The ground-state spin of Fe₈ as a pair of butterflies linked at the bodies

All 8 sites are Fe³⁺ (s = 5/2). H = Σ J Sᵢ·Sⱼ over 12 bonds (model values, cm⁻¹):
J = 60 on 1–2, 1–3, 1–4, 2–3, 2–4, 5–6, 5–7, 5–8, 6–7, 6–8
J = 20 on 1–5, 2–6
Without diagonalizing, which total spin from 0 to 20 has the least energy E(S)? M is the total Sᶻ.

Bounds are rounded outwards (lower ones down, upper ones up). Differences and the percentage come from the printed bounds.

Lieb–Mattis fails on the loop 1–2–3–1, with its 3 antiferromagnetic bonds. A best collinear state turns 3, 4, 5, 6 down and frustrates 1–2, 5–6, for an energy −4000 + 2×750 = −2500 and |M| = 0.

S(A) sums the spins on the sites A, and a ⊗ b → c gives the sizes of two spins and of their sum. In a coupled state Sᵢ acts as gᵢS(A) (projection theorem), with g = 1 at first. Joining A to B adds the energy K times the product S(A)·S(B), where K = Σ J gᵢgⱼ over the bonds between them:
  Align S(3,4) to 5: g = 1/2.
  Align S(7,8) to 5: g = 1/2.
  S₁ with S(3,4), 5/2 ⊗ 5 → 5/2: product (8.75 − 8.75 − 30)/2 = −15, K = 2×60×(1/2) = 60, energy −900; g scales by (8.75 − 15)/8.75 = −5/7 and 12/7.
  S(1,3,4) with S₆, 5/2 ⊗ 5/2 → 5: product (30 − 8.75 − 8.75)/2 = 6.25, K = 0, energy 0; g scales by 1/2 and 1/2.
  S₅ with S(7,8), 5/2 ⊗ 5 → 5/2: product (8.75 − 8.75 − 30)/2 = −15, K = 2×60×(1/2) = 60, energy −900; g scales by (8.75 − 15)/8.75 = −5/7 and 12/7.
  S(1,3,4,6) with S(5,7,8), 5 ⊗ 5/2 → 5/2: product (8.75 − 30 − 8.75)/2 = −15, K = 20×(−5/7)×(−5/14) + 60×(−5/7)×(1/2) + 2×60×(1/2)×(6/7) = 1720/49, energy −25800/49; g scales by (30 − 15)/8.75 = 12/7 and −5/7.
  S(1,3…8) with S₂, 5/2 ⊗ 5/2 → 0: product (0 − 8.75 − 8.75)/2 = −8.75, K = 60×(−30/49) + 2×60×(36/49) + 20×(6/7) = 480/7, energy −600.
So min E ≤ −2×900 − 25800/49 − 600 < −2926.5, with S = 0. A matrix-product state certifies E(0) ≤ −3006.9. Any sector with a lower bound above that is out.

Split H − 277M into solvable pieces, whose minima add up to a lower bound. M′ is a piece's own M:
  20 S₁·S₅ is least at 5/2 ⊗ 5/2 → 0: 20×(−8.75) = −175; likewise S₂·S₆
  17 S₁·S(3,4) − 75M′ is least at 5/2 ⊗ 5 → 7/2: 17×(−11.5) − 75×(7/2) = −458; likewise S₂·S(3,4), S₅·S(7,8) and S₆·S(7,8)
  15 S(1,2,3)² − 75M′ is least at spin 3/2: 15×3.75 − 75×(3/2) = −56.25; likewise S(1,2,4)², S(5,6,7)² and S(5,6,8)²
  13 S(1,2)·S(3,4) − 52M′ is least at 5 ⊗ 5 → 3: 13×(−24) − 52×3 = −468; likewise S(5,6)·S(7,8)
Bonds in several pieces get their full J: 2×30 = 60 on 1–2; 30 + 17 + 13 = 60 on 1–3 (and bonds equivalent by symmetry). The pieces' fields total 3×75 + 52 = 277 on every site. Subtract the squares' s(s+1) terms, 1575. The sum is −2×175 − 4×458 − 4×56.25 − 2×468 − 1575 = −4918, so at M = S, E(S) ≥ −4918 + 277S. That reaches −3006.9 at S ≈ 6.90, and excludes S ≥ 7.

A moment bound minimizes ⟨H⟩ requiring only ⟨O†O⟩ ≥ 0 for spin polynomials O of a given degree (at degree 3, scalars and vectors on connected sites), and that S² acts as S(S+1) in the moments used. Optimality adds two facts about a sector's lowest state: ⟨[H, Sᵢ·Sⱼ×Sₖ]⟩ = 0, and ⟨[O, [H, O]]⟩ ≥ 0 for O = Σ c Sᵢ·Sⱼ. Certified bounds on E(S) (costs are for S = 0), with a dash where one wasn't run:
S | multiplets | degree 1 (7 moments, <0.1 s) ≥ | degree 2 (67, <0.1 s) ≥ | + optimality (67, 0.1 s) ≥ | + degree 3 (258, 0.9 s) ≥ | trial ≤
0 | 2666 | −3500.1 | −3015.4 | −3012.8 | −3007.4 | −3006.9
1 | 7700 | −3470.1 | −2987.4 | −2984.8 | −2976.7 | −2975.4
2 | 11,900 | −3410.1 | −2928.7 | – | – | –
3 | 14,875 | −3320.1 | −2838.3 | – | – | –
4 | 16,429 | −3200.1 | −2715.9 | – | – | –
5 | 16,576 | −3050.1 | −2561.4 | – | – | –
6 | 15,520 | −2870.1 | – | – | – | –
7 | 13,600 | −2660.1 | −2157.3 | – | – | –
The spins not listed are already excluded.

Degree 1 removes S = 6; degree 2 removes S = 1 to 5. E(0) is enclosed to 0.5 cm⁻¹ (0.017% of 3006.9). So the ground state has S = 0, as the collinear state suggests. The lowest level of another spin lies between −2976.7 + 3006.9 = 30.2 and −2975.4 + 3007.4 = 32 cm⁻¹ higher.

Uncertified, symmetrized ⟨Sᵢ·Sⱼ⟩ at S = 0 in the last relaxation (trial state in brackets), for one bond of each symmetry class: 5.81 (5.82) on 1–2, −7.24 (−7.24) on 1–3, −5.72 (−5.73) on 1–5.